Handy–Bessis bounds for the potential −2/r + r² + r³ + r⁴ (three dimensions, ℓ = 0)

A particle in three dimensions has H = ½p² + V(r), with V = −2/r + r² + r³ + r⁴ and ħ = m = 1. Its angular momentum is ℓ = 0. Bound the lowest level of this sector, E₀.

Bounds, including derived ones, are rounded outwards (lower ones down, upper ones up). Widths come from the printed numbers.

The reduced radial function u obeys −0.5u″ + Uu = Eu, with U = V, and vanishes at the origin like r. The lowest state has no node, so μₜ = ∫rᵗ Gu dr, with G = r, are the moments of a positive measure. For a test function Gh, (H − E)Gh = GR with
  R = −0.5h″ − r⁻¹h′ + (r⁴ + r³ + r² − 2r⁻¹ − E)h.
At E = E₀, ∫GRu dr = 0. Taking h = rᵗ gives
  μₜ₊₄ + μₜ₊₃ + μₜ₊₂ − Eμₜ − 2μₜ₋₁ − 0.5t(t + 1)μₜ₋₂ = 0
With μ₀ = 1, in terms of E, μ₁, μ₋₁, μ₂ and μ₃,
  μ₄ = E + 2μ₋₁ − μ₂ − μ₃
  μ₅ = 2 − E + Eμ₁ − μ₋₁ + μ₂
  μ₆ = 1 + 2μ₁ − Eμ₁ − μ₋₁ + Eμ₂ + μ₃
  μ₇ = −3 + E + 4μ₁ + 2μ₋₁ + μ₂ − Eμ₂ − μ₃ + Eμ₃

Their Hankel matrix must be positive, also when weighted by r⁻¹. For instance,
  μ₂μ₄ − μ₃² = Eμ₂ − μ₂² − μ₂μ₃ + 2μ₂μ₋₁ − μ₃² ≥ 0
  μ₃μ₅ − μ₄² = −E² + 2Eμ₂ + 2μ₃ + Eμ₃ − 4Eμ₋₁ + Eμ₁μ₃ − μ₂² − μ₂μ₃ + 4μ₂μ₋₁ − μ₃² + 3μ₃μ₋₁ − 4μ₋₁² ≥ 0
Where that fails, some h has R > 0, which the integral above forbids at E₀. At E = −1,
  h = r⁴ − 7r³ + 19.7r² − 25.56r + 12.75
  h′ = 4r³ − 21r² + 39.4r − 25.56
  h″ = 12r² − 42r + 39.4
  R = r⁸ − 6r⁷ + 13.7r⁶ − 12.86r⁵ + 7.89r⁴ − 21.81r³ + 36.45r² − 22.96r + 4.77 + 0.06r⁻¹
R is positive for r > 0, with minimum 0.014 at r ≈ 0.581. As h > 0 too, the local energy E + R/h exceeds E, and E₀ > −1 (Barta).
At E = −0.7,
  h = r⁴ + 2000r³ − 9000r² + 14060r − 7530
  h′ = 4r³ + 6000r² − 18000r + 14060
  h″ = 12r² + 12000r − 18000
  R = r⁸ + 2001r⁷ − 6999r⁶ + 7060r⁵ − 2469.3r⁴ + 7928r³ − 17840r² + 15842r − 6391 + 1000r⁻¹
R is positive for r > 0, with minimum 29 at r ≈ 0.567. Here h changes sign at r ≈ 1.39. Kept only where h < 0, so that hR < 0, the test function is a trial state of energy below E, so E₀ < −0.7.
The table has the best bounds found as more moments are used, each with an exactly checked h. Diagonalization guides the search for E. The interval's width is relative to the first excitation energy in this sector, E₁ − E₀ ≈ 7.00.

moments up to | matrix size | E₀ | width | seconds
r⁴ | 3 | none | — | 0.02
r⁶ | 4 | ≥ −6.8 | — | 0.04
r⁸ | 5 | [−0.97, −0.74] | 0.033 | 0.04
r¹⁰ | 6 | [−0.893, −0.831] | 0.0089 | 0.05
r¹² | 7 | [−0.880, −0.8720] | 0.0011 | 0.05
r¹⁴ | 8 | [−0.8754, −0.8740] | 2.0×10⁻⁴ | 0.06
r¹⁶ | 9 | [−0.87491, −0.87473] | 2.6×10⁻⁵ | 0.08
r²⁰ | 11 | [−0.8748078, −0.8748041] | 5.3×10⁻⁷ | 0.1
r²⁴ | 13 | [−0.87480614, −0.87480604] | 1.4×10⁻⁸ | 0.2

With moments up to r⁸: without the matrix weighted by r⁻¹, only E₀ ≥ −0.97 is found. Any positive factor may multiply both the measure and the test function, which changes the recursion. With moments up to r⁸, and factors scaled to the diagonalized state's size:

factor | E₀ | width
exp(−r) | [−0.98, −0.78] | 0.029
exp(−3r) | [−0.99, −0.75] | 0.034
exp(−8r) | [−2.1, 1.4] | 0.50
exp(−r²) | [−1.10, −0.57] | 0.076
exp(−2r²) | [−1.08, −0.65] | 0.061
exp(−6r²) | ≤ 1.1 | —

With the factor exp(−r),
  R = −0.5h″ + (1 − r⁻¹)h′ + (r⁴ + r³ + r² − 0.5 − r⁻¹ − E)h
  μₜ₊₄ + μₜ₊₃ + μₜ₊₂ − [0.5 + E]μₜ + (t − 1)μₜ₋₁ − 0.5t(t + 1)μₜ₋₂ = 0
At E = −1,
  h = r⁴ + 40r³ + 40r² − 400r + 397
  h′ = 4r³ + 120r² + 80r − 400
  h″ = 12r² + 240r + 80
  R = r⁸ + 41r⁷ + 81r⁶ − 320r⁵ + 37.5r⁴ + 20r³ + 487r² − 400r + 78.5 + 3r⁻¹
R is positive for r > 0, with minimum 2.1 at r ≈ 0.457. Also h > 0, so E₀ > −1.
At E = −0.74,
  h = r⁴ − 4.3r³ + 3r² + 8r − 9.4
  h′ = 4r³ − 12.9r² + 6r + 8
  h″ = 12r² − 25.8r + 6
  R = r⁸ − 3.3r⁷ − 0.3r⁶ + 6.7r⁵ + 1.84r⁴ + 0.568r³ − 27.28r² + 30.72r − 11.256 + 1.4r⁻¹
R is positive for r > 0, with minimum 0.086 at r ≈ 0.973. Here h changes sign at r ≈ 1.58, so E₀ < −0.74.

moments up to | E₀ with this factor | width | seconds
r⁴ | none | — | 0.01
r⁶ | [−1.14, 1.6] | 0.39 | 0.03
r⁸ | [−0.98, −0.78] | 0.029 | 0.04
r¹⁰ | [−0.889, −0.854] | 0.0050 | 0.04
r¹² | [−0.8783, −0.8727] | 8.0×10⁻⁴ | 0.05
r¹⁴ | [−0.87509, −0.8741] | 1.4×10⁻⁴ | 0.06
r¹⁶ | [−0.87492, −0.874768] | 2.2×10⁻⁵ | 0.08
r²⁰ | [−0.8748092, −0.8748054] | 5.4×10⁻⁷ | 0.1
r²⁴ | [−0.87480620, −0.87480610] | 1.4×10⁻⁸ | 0.2

Together, these bounds put E₀ in [−0.87480614, −0.87480610]. E₀ is concave in the coefficient of r³ in V, with slope ⟨r³⟩. The same method gives E₀ ≥ −0.9473499 at 0.7 and E₀ ≥ −0.8052513 at 1.3. The chords to E₀ ≤ −0.87480610 at 1 put ⟨r³⟩ in [0.2318, 0.2419], and diagonalization gives 0.2366.

Perturbation theory about the Coulomb potential −3/r, whose lowest state is r exp(−3r), multiplies that state by 1 + h₁ + h₂ + …, with
  h₁ = (270r − 80r² − 80r³ − 45r⁴ − 18r⁵)/270
  h₂ = (10643500r² − 2170700r³ − 381150r⁴ + 2126880r⁵ + 2643480r⁶ + 2136780r⁷ + 859005r⁸ + 241920r⁹ + 40824r¹⁰)/18370800
Its partial sums, of the terms as rounded, compare with the best bounds on E₀ as follows.

order | energy term | sum | (sum − nearer bound)/(E₁ − E₀)
0 and 1 | −11/18 ≈ −0.611 | −0.611 | 0.038
2 | −6457/8748 ≈ −0.738 | −1.349 | −0.068
3 | ≈ 5.522 | 4.173 | 0.72
4 | ≈ −129.357 | −125.184 | −18

Let E* be the lowest level for ℓ = 1. With test functions r² exp(−r) h,
  R = −0.5h″ + (1 − 2r⁻¹)h′ + (r⁴ + r³ + r² − 0.5 − E)h
  μₜ₊₄ + μₜ₊₃ + μₜ₊₂ − [0.5 + E]μₜ + tμₜ₋₁ − 0.5t(t + 3)μₜ₋₂ = 0
  μ₄ = 0.5 + E − μ₂ − μ₃
  μ₅ = −1.5 − E + 0.5μ₁ + Eμ₁ + 2μ₋₁ + μ₂
  μ₆ = 6 − 2.5μ₁ − Eμ₁ − 2μ₋₁ + 0.5μ₂ + Eμ₂ + μ₃
At E = 3.63,
  h = r⁶ − 6.9r⁵ + 17r⁴ − 16.2r³ + 3.3r² − 2.55r + 6.398
  h′ = 6r⁵ − 34.5r⁴ + 68r³ − 48.6r² + 6.6r − 2.55
  h″ = 30r⁴ − 138r³ + 204r² − 97.2r + 6.6
  R = r¹⁰ − 5.9r⁹ + 11.1r⁸ − 6.1r⁷ − 0.03r⁶ + 19.047r⁵ − 124.562r⁴ + 276.754r³ − 293.831r² + 162.9315r − 45.47374 + 5.1r⁻¹
R is positive for r > 0, with minimum 0.0029 at r ≈ 0.825. Also h > 0, so E* > 3.63.
At E = 3.9,
  h = r⁴ − 5r³ + 8r² − 3.05r − 1.72
  h′ = 4r³ − 15r² + 16r − 3.05
  h″ = 12r² − 30r + 16
  R = r⁸ − 4r⁷ + 4r⁶ − 0.05r⁵ − 1.17r⁴ + 21.23r³ − 65.92r² + 74.42r − 35.482 + 6.1r⁻¹
R is positive for r > 0, with minimum 0.024 at r ≈ 1.23. Here h changes sign at r ≈ 1.70, so E* < 3.9.
Moments up to r²⁴ put E* in [3.66407273, 3.66407332], and E* − E₀ in [4.53887883, 4.53887946].